Size consistency of a 2-RDM bound: one C–O σ bond and two unpaired electrons of triplet cyanic acid, far from the π electrons of the molecule N=NO

A. Triplet cyanic acid (CHNO, SMILES OC#N). Bond lengths in Å: O–C 1.31. We keep 4 electrons in 4 delocalized ROHF/cc-pVDZ orbitals of the triplet, named by their main parts, and freeze the other 18. Filled in the mean field: 1 = σ(O–C). Half filled: 2 = sp(C) + p(N), 3 = sp(C) − p(N). Empty: 4 = σ*(O–C).

B. The molecule H₂N₂O (SMILES N=NO, with its heavy atoms numbered from the left). Bond lengths in Å: N1–N2 1.19. We keep 4 electrons in 3 atom-centred combinations of RHF/6-31G* orbitals, and freeze the other 20. They are 5 = p(N1), 6 = p(N2), 7 = p(O).

H = Σ h_pq E_pq + ½ Σ (pq|rs)(E_pq E_rs − δ_qr E_ps), where E_pq = a_p†a_q + b_p†b_q, and a and b annihilate up and down electrons. Our bounds are for this finite model, defined by these rounded integrals, with h_pq = h_qp, (pq|rs) = (qp|rs) = (rs|pq) and all others zero. All energies are in millihartree.
h11 = −2770, h22 = −1734, h33 = −1471, h44 = −1393, h55 = −1392, h66 = −1614, h77 = −1856, h12 = −17, h13 = 27, h14 = 32, h23 = −128, h24 = −26, h34 = 137, h56 = −172, h57 = 3, h67 = −97
(11|11) = 865, (11|22) = 409, (11|33) = 368, (11|44) = 714, (22|22) = 504, (22|33) = 475, (22|44) = 450, (33|33) = 500, (33|44) = 402, (44|44) = 672, (55|55) = 725, (55|66) = 390, (55|77) = 229, (66|66) = 751, (66|77) = 341, (77|77) = 783
(12|12) = 13, (13|13) = 26, (14|14) = 162, (23|23) = 147, (24|24) = 28, (34|34) = 42, (56|56) = 7, (67|67) = 3
(11|12) = 6, (11|13) = −74, (11|14) = 72, (11|23) = 73, (11|24) = −5, (11|34) = −93, (22|12) = 9, (22|13) = 24, (22|14) = −61, (22|23) = 25, (22|24) = 5, (22|34) = 23, (33|12) = 2, (33|13) = 24, (33|14) = −38, (33|23) = −43, (33|24) = −16, (33|34) = 42, (44|12) = 4, (44|13) = −41, (44|14) = 11, (44|23) = 65, (44|24) = 10, (44|34) = −56, (55|56) = −10, (55|57) = 5, (55|67) = −5, (66|56) = −11, (66|57) = 1, (66|67) = −8, (77|56) = −3, (77|57) = 3, (77|67) = −5
(12|13) = 8, (12|14) = −10, (12|23) = 26, (12|24) = −7, (12|34) = −9, (13|14) = −48, (13|23) = 2, (13|24) = −5, (13|34) = 17, (14|23) = −22, (14|24) = −10, (14|34) = −32, (23|24) = 22, (23|34) = −42, (24|34) = 3

A and B are so far apart that they don't interact, but we treat them as one system, with one electron removed, so N = 7. Does the error of a lower bound add over the two, and how cheaply can we bound the energy E of the lowest doublet to within 1.5, using no density matrix that covers a whole molecule? The variational 2-RDM (two-electron reduced density matrix) lower bound, or bootstrap, is a semidefinite program. Its unknowns are the one- and two-body moments (expectation values), and it minimizes ⟨H⟩ under conditions that the true state meets. The moments that it finds, the minimizer, need not be those of any state. They can be taken real, and averaged over spin rotations, the changes of orbitals' signs that leave H unchanged and a common phase of A's orbitals. For an open shell, averaging over rotations makes the program smaller but the bound weaker. We start with the sum rules ⟨N⟩ = 7, ⟨E_pq N⟩ = 7⟨E_pq⟩ and ⟨S²⟩ = ¾, and with ⟨O†O⟩ ≥ 0 for every O that removes two electrons (the P condition), adds two (Q) or moves one (G). At each step we try further conditions, going on to larger ones, up to a limit, if none gains much. We shortlist them by their results, and from that list keep the cheapest that meets the target, or else the cheapest that gains at least three quarters as much as the best.

For orbital 1, say, α1 = a1†a1, β1 = b1†b1, α1′ = 1 − α1, n1 = E11, m1 = 2 − n1, q1 = n1 − 1, S1 is its spin, and z1, s1 and d1 project on zero, single and double occupation. A configuration lists the number of electrons in each orbital. The upper bound comes from a trial state, here the lowest doublet eigenvector, at −10307.18. Its main configurations, with their weights rounded down, are 2200111 41.1%, 2200102 14.7%, 2200021 12.7%, 2200012 10.2%, 2020111 5.8%, 2200201 4.3%. Numbers are computed in floating point unless they are called proved. Proved bounds are rounded outwards. Unproved energies and gains can be off by 1 in their last digit, as we round them so that they add up. Working uses the printed numbers, an expectation value given without working uses the unrounded moments, and a 0 may be a small number rounded.

The best way to share the electrons is A with 4 electrons and spin 0, at −6110.86, and B with 3 electrons and spin ½, at −4196.32. On each alone, P, Q and G leave gaps of 0.86 and 2.49, which add up to 3.35. H has no terms that link A and B, so equally good minimizers can differ in the moments that do, and a difference or violation there may cost no energy.

Step 1. P, Q and G give −10373.74, which leaves a gap of 66.56. We show a few of the moments, rounded, in units of 10⁻³. We mostly pick ones that differ a lot from the trial state's, or that a test below depends on.
moment | meaning | trial state | minimizer
d3 | orbital 3 doubly occupied | 120 | 86
m2 | holes in orbital 2 | 276 | 700
q5 | excess electrons in p(N1) of B | −220 | −92
q7 | excess electrons in p(O) of B | 291 | 586
z2 | orbital 2 empty | 120 | 38
E31 | an electron from σ(O–C) of A to orbital 3 | 35 | 70
E75 | an electron from p(N1) of B to p(O) of B | 123 | −57
Against the trial state, the minimizer changes the terms of H that move no electrons by −124.8. Among the others, it saves most on moving an electron from σ(O–C) of A to orbital 3 (−7.8), then an electron from p(N1) of B to p(O) of B (−3.5), then a pair from σ(O–C) of A to σ*(O–C) of A (−2.8).

From the trial state to the minimizer, A's mean number of electrons goes 4.0000 → 3.5482, its variance 0.0000 → 0.0263 and its squared spin 0.0000 → 0.4881. A's energy changes by +177.725, and B's by −244.289.

At each step we separately build a bound on each molecule's own energy, and may reserve a numbered test for one of them, even if other kinds of test promise more. To find the other numbered tests, we scan thousands of simple inequalities at the minimizer, and pick a few that it breaks, favouring short ones with a large estimated gain.

(1) X = q5 + q6 + q7, the electrons in molecule B less 3, takes integer values, so X² ≥ X.
⟨X⟩ = ⟨q5 + q6 + q7⟩ = −92 + (−42) + 586 = 452
⟨X²⟩ = ⟨3 − s5 − s6 − s7 + 2 q5q6 + 2 q5q7 + 2 q6q7⟩ = 3000 − 754 − 698 − 413 + 2(−167) + 2(−119) + 2(−167) = 229
⟨½X(X − 1)⟩ = ½(229) − ½(452) = −111.5, which is impossible. The trial state gives 0.

(2) X = β1′ + α2′ + β2′ − α3 − β3 takes integer values, so X(X − 1) ≥ 0.
⟨½X(X − 1)⟩ = ⟨α3 + β3 + β1′α2′ + β1′β2′ − β1′α3 − β1′β3 + α2′β2′ − α2′α3 − β2′α3 − α2′β3 − β2′β3 + α3β3⟩ = 127 + 127 + 8 + 2 − 5 − 6 + 38 − 123 − 116 − 116 − 123 + 86 = −101, which is impossible. The trial state gives 0.6.

(3) Let F be the part of H on molecule A.
Diagonalizing it for each number of electrons and spin that can occur there, and rounding down to eighths, shows that F is at least: (0, 0) 0, (1, ½) −2771.5, (2, 0) −4707.625, (2, 1) −4127.125, (3, ½) −5627.25, (3, 3/2) −4934.125, (4, 0) −6110.875, (4, 1) −6049.25, (4, 2) −4968, (5, ½) −6009, (5, 3/2) −5384.75, (6, 0) −5479.5, (6, 1) −4909, (7, ½) −3944.875, (8, 0) −1759.
With X = n1 + n2 + n3 + n4 − 4, it follows that F ≥ L = −6111.25 − 484 X. This is a subsystem constraint.
As plain numbers, the minimizer has ⟨F⟩ = −5933.13 and ⟨X⟩ = −0.4518, so ⟨F − L⟩ = −5933.13 + 6111.25 + 484(−0.4518) ≈ −40.55, which is impossible. The trial state gives 0.39.

Erdahl's T2 condition is ⟨O†O + OO†⟩ ≥ 0 for any sum O of products of a creator followed by two annihilators. The three-body terms cancel. T2′ extends T2 by letting each of its two squares add its own single annihilators, on any of the same orbitals, to O. Braces limit O to some orbitals. Three sets in braces give the orbitals for each of O's three factors. Doublet or quartet limits O to that spin. We can ask that a few orbitals have a positive reduced density matrix, with only the electron numbers and spins that the other orbitals can complete. Its higher moments are new unknowns, shared with any other condition on those orbitals.
A condition's cost is its number of Lagrange multipliers: one for an equation or inequality, and r(r + 1)/2 for each spin block with r rows, which makes 3724 for P, Q and G. Its least eigenvalue is that of its matrix at the current minimizer, in the moments' units, with a row for each distinct product of operators. Its gain is the rise in the bound when we add it and solve again. A density matrix has a row for each allowed state. Higher moments are chosen to make the least eigenvalue as large as possible, even where kept conditions share them.
We usually include T1 or T2 on one whole molecule, drawn at random. To search for good orbitals for another condition, we estimate the gains of many choices, solve with up to three of the most promising, and list the best. Other candidates may just take the orbitals of a numbered test. In all we solve with 14 conditions, and list 10.
condition | cost | least eigenvalue | gain
(1) alone | 1 | – | 52.66
(3) alone | 1 | – | 39.38
(2) alone | 1 | – | 27.31
(1) for every choice of orbitals | 35 | – | 52.66
T2 on {5,6,7}†{5}{6,7} | 99 | −12 | 0.83
density matrix of {1,2,3} | 105 | −4.9 | 33.23
T2′ on {5,6,7}†{5}{5,6,7} | 252 | −12 | 2.92
density matrices of {1,2,3}, {1,2,4} and {1,2,5} | 315 | −4.9 | 42.23
doublet T2 on {5,6,7} | 378 | −15 | 1.29
T2 on {5,6,7} | 423 | −15 | 1.50
We keep (1) alone, and the gap falls to 13.90.

Step 2.
moment | meaning | trial state | minimizer
m2 | holes in orbital 2 | 276 | 555
q7 | excess electrons in p(O) of B | 291 | 516
z2 | orbital 2 empty | 120 | 56
S1·S2 | spin correlation of σ(O–C) of A and orbital 2 | 0 | −9
E65 | an electron from p(N1) of B to p(N2) of B | 727 | 748

A's mean number of electrons goes 4.0000 → 3.6653, its variance 0.0000 → 0.2227 and its squared spin 0.0000 → 0.3275. A's energy changes by +155.02, and B's by −168.92.

(4) The spin of σ(O–C) of A can't pair fully with orbitals 2 and 3 at once. They have spin j ≤ 1, and its product with a spin ½ is at least −(j + 1)/2. So S1·(S2 + S3) ≥ −s1.
⟨s1 + S1·S2 + S1·S3⟩ = 3 + (−9) + (−2) = −8, which is impossible. The trial state gives 0.4.

T1 is like T2, but for products of three annihilators.
(5) This tests a diagonal element of T1 on orbitals 2 and 3, with u = a2b2a3, writing (u,v) for ⟨u†v + vu†⟩.
(u,u) = ⟨α2β2α3 + α2′β2′α3′⟩ = ⟨α3 + α2′β2′ − α2′α3 − β2′α3⟩ = 112 + 56 − 94 − 91 = −17, which is impossible. The trial state gives 1.6.

(6) Let F be the part of H on molecule A.
Diagonalizing it for each number of electrons and spin that can occur there shows that F is at least: (0, 0) 0, (1, ½) −2771.5, (2, 0) −4707.625, (2, 1) −4127.125, (3, ½) −5627.25, (3, 3/2) −4934.125, (4, 0) −6110.875, (4, 1) −6049.25, (4, 2) −4968, (5, ½) −6009, (5, 3/2) −5384.75, (6, 0) −5479.5, (6, 1) −4909, (7, ½) −3944.875, (8, 0) −1759.
With X = n1 + n2 + n3 + n4 − 4 and T = S1 + S2 + S3 + S4, it follows that F ≥ L = −6111.25 − 219 X + 241 X² + 31 T².
As plain numbers, the minimizer has ⟨F⟩ = −5955.84, ⟨X⟩ = −0.3347, ⟨X²⟩ = 0.3347 and ⟨T²⟩ = 0.3275, so ⟨F − L⟩ = −5955.84 + 6111.25 + 219(−0.3347) − 241(0.3347) − 31(0.3275) ≈ −8.7, which is impossible. The trial state gives 0.39.

We solve with 13 conditions, and list 10.
condition | cost | least eigenvalue | gain
(6) alone | 1 | – | 3.96
T1 on {2,3} | 3 | −19 | 1.32
density matrix of {2,3} | 15 | −9.6 | 2.61
(1) for every choice of orbitals | 35 | – | 0.00
T1 on {5,6,7} | 37 | −16 | 6.44
density matrix of {1,2,3} | 105 | −3.0 | 3.64
(4) for every choice of orbitals | 105 | – | 0.49
T2′ on {5,6}†{7}{5,6} | 115 | −13 | 1.54
T2 on {5,6,7}†{5,7}{5,6,7} | 345 | −24 | 5.14
doublet T2 on {5,6,7} | 378 | −24 | 4.18
The last addition has cut the gain of (1) for every choice of orbitals from 52.66 to 0.00. We keep T1 on {5,6,7}, and the gap falls to 7.46.

Step 3. The unit is now 10⁻⁴.
moment | meaning | trial state | minimizer
m2 | holes in orbital 2 | 2761 | 6223
n3 | electrons in orbital 3 | 2769 | 2017
q7 | excess electrons in p(O) of B | 2906 | 5566
z2 | orbital 2 empty | 1202 | 428
E65 | an electron from p(N1) of B to p(N2) of B | 7268 | 7948

A's mean number of electrons goes 4.0000 → 3.5755, its variance 0.0000 → 0.2443 and its squared spin 0.0000 → 0.4025. A's energy changes by +197.746, and B's by −205.205.

(7) This tests the amplitude for moving an electron from orbital 2 to orbital 3 with the T1 operators u = a2b2a3 and v = a2a3b3.
(u,u) = ⟨α2β2α3 + α2′β2′α3′⟩ = ⟨α3 + α2′β2′ − α2′α3 − β2′α3⟩ = 1008 + 428 − 807 − 806 = −177, which is already impossible
(v,v) = ⟨α2α3β3 + α2′α3′β3′⟩ = ⟨α2′ − α2′α3 − α2′β3 + α3β3⟩ = 3111 − 807 − 806 + 853 = 2351
(u,v) = ⟨b3†b2α2′ − b3†b2α3⟩ = 47 − 291 = −244
For O = 9u + v, (O,O) = 81(−177) + 2351 + 18(−244) = −16378, which is impossible. The trial state gives 1225.

(8) Let F be the part of H on molecule B.
Diagonalizing it for each number of electrons and spin that can occur there shows that F is at least: (0, 0) 0, (1, ½) −1897.125, (2, 0) −3320.625, (2, 1) −3265.875, (3, ½) −4196.375, (3, 3/2) −3912, (4, 0) −4675.5, (4, 1) −4452.125, (5, ½) −4434, (6, 0) −3645.
With X = n5 + n6 + n7 − 3 and T = S5 + S6 + S7, it follows that F ≥ L = −4268.25 − 610 X + 202 X² + 95 T².
As plain numbers, the minimizer has ⟨F⟩ = −4401.52, ⟨X⟩ = 0.4245, ⟨X²⟩ = 0.4245 and ⟨T²⟩ = 0.4317, so ⟨F − L⟩ = −4401.52 + 4268.25 + 610(0.4245) − 202(0.4245) − 95(0.4317) ≈ −1.09, which is impossible. The trial state gives 0.68. Mixing in 1.09/1.77 ≈ 62% of the trial state would repair it, so alone it can close at most that much of the gap.

We solve with 10 conditions, and list 8.
condition | cost | least eigenvalue | gain
(8) alone | 1 | – | 1.09
(7) with any coefficients | 3 | −201 | 1.61
doublet T2 on {1,2,3}†{2,3}{2,3} | 78 | −179 | 1.97
density matrix of {1,2,3} | 105 | −32 | 4.51
T2′ on {1,3}†{2,3}{2,3} | 108 | −182 | 2.06
T2 on {1,2,3}†{2}{1,2,3} | 141 | −186 | 2.48
T1 on {1,2,3,4} | 220 | −221 | 5.55
density matrices of {1,2,3}, {2,3,4} and {2,3,7} | 315 | −32 | 4.91
The last addition has raised the gain of the density matrix of {1,2,3} from 3.64 to 4.51. We keep the density matrix of {1,2,3}, and the gap falls to 2.95.

Step 4.
moment | meaning | trial state | minimizer
d4 | σ*(O–C) of A doubly occupied | 39 | 51
m2 | holes in orbital 2 | 2761 | 4558
q7 | excess electrons in p(O) of B | 2906 | 4378
S3·S4 | spin correlation of orbital 3 and σ*(O–C) of A | −19 | −25
E65 | an electron from p(N1) of B to p(N2) of B | 7268 | 7678
Against the trial state, the minimizer changes the terms of H that move no electrons by −18.35. Among the others, it saves most on moving an electron from p(N1) of B to p(N2) of B (−17.08).

A's mean number of electrons goes 4.0000 → 3.7572, its variance 0.0000 → 0.1838 and its squared spin 0.0000 → 0.1885. A's energy changes by +115.17, and B's by −118.12.

(9) W = 2 S3·S4 + S1·S4 vanishes unless σ*(O–C) of A has an unpaired electron. If only orbital 3 has one too, W ≥ −3/2, and if only 1 has, W ≥ −¾. If both have, W is ¾ in the quartet and −¾ ± ½√3 in the doublets. So, rounding down, W ≥ −(13/8) s4.
⟨(13/8) s4 + 2 S3·S4 + S1·S4⟩ = (13/8)(28) + 2(−25) + (−7) = −11.5, which is impossible. The trial state gives 11.6. So alone it can close at most 11.5/23.1 ≈ 50% of the gap.

We solve with 11 conditions, and list 8.
condition | cost | least eigenvalue | gain
(9) alone | 1 | – | 0.02
T2 on {3,4}†{4}{1,2,3} | 99 | −15 | 0.25
density matrix of {1,3,4} | 105 | −1.1 | 0.51
doublet T2 on {3,4}†{1,2}{1,4} | 105 | −5.7 | 0.04
(9) for every choice of orbitals | 210 | – | 0.02
T1 on {1,2,3,4} | 220 | −20 | 1.24
density matrices of {1,3,4}, {2,3,4} and {3,4,7} | 315 | −1.3 | 0.84
T2′ on {2,3,4}†{4}{1,2,3} | 396 | −16 | 0.38
We keep T1 on {1,2,3,4}, and the gap falls to 1.71.

Step 5.
moment | meaning | trial state | minimizer
m2 | holes in orbital 2 | 2761 | 4307
q7 | excess electrons in p(O) of B | 2906 | 4165
s7 | p(O) of B singly occupied | 6941 | 5727
E31 | an electron from σ(O–C) of A to orbital 3 | 346 | 478
E65 | an electron from p(N1) of B to p(N2) of B | 7268 | 7622

A's mean number of electrons goes 4.0000 → 3.7908, its variance 0.0000 → 0.1655 and its squared spin 0.0000 → 0.1598. A's energy changes by +100.26, and B's by −101.97.

We solve with 11 conditions, and list 5.
condition | cost | least eigenvalue | gain
T2 on {1,3,4}†{4}{2,3} | 99 | −9.4 | 0.11
density matrix of {1,3,4} | 105 | −0.35 | 0.18
T2′ on {6,7}†{6,7}{5,6,7} | 274 | −33 | 0.55
density matrices of {1,3,4}, {2,3,4} and {3,4,7} | 315 | −0.62 | 0.25
doublet T2 on {5,6,7} | 378 | −39 | 0.66
We keep T2′ on {6,7}†{6,7}{5,6,7}, and the gap falls to 1.16.

In place of our additions, the density matrices of {1,2,3,4} and {5,6,7} would treat each molecule exactly, cost 1048 and leave 0.00. Since H conserves A's number of electrons, we could also fix it with further sum rules, and take the least of the bounds for all possible numbers. For those nearest the trial state's, P, Q and G alone then give −10303.31 for 3, −10311.27 for 4 and −9331.52 for 5.

Our five additions cost 637, and meet the target. Leaving out each addition in turn would lose 0.73, 4.65, 0.20, 1.24 and 0.55. So the density matrix of {1,2,3}, the costliest that the target can spare, could now be dropped, which would save 105 and leave a gap of 1.36. For comparison, P, Q and G would leave 2.70 with all of T1 at a cost of 6958, or 57.60 with all of T2′ at a cost of 74781.

For the member of the multiplet with Sz = S, which S₊ annihilates, instead of the average over rotations, P, Q and G alone would cost 10675 and leave an energy gap of 45.09.

For the conditions that we kept, the Lagrange multipliers write H as a constant plus terms with nonnegative expectation values (a sum-of-squares certificate, too long to print). Rounding them and the trial state, checking in exact arithmetic and rounding the result outwards proves −10308.34 ≤ E ≤ −10307.17.
Evaluating the certificate in the trial state shows where the remaining gap is, rounded so as to add up: 0.19 in P, 0.11 in Q, 0.30 in G, 0.25 in T1 on {5,6,7}, 0.13 in the density matrix of {1,2,3}, 0.08 in T1 on {1,2,3,4} and 0.10 in T2′ on {6,7}†{6,7}{5,6,7}. The other condition has under 0.01.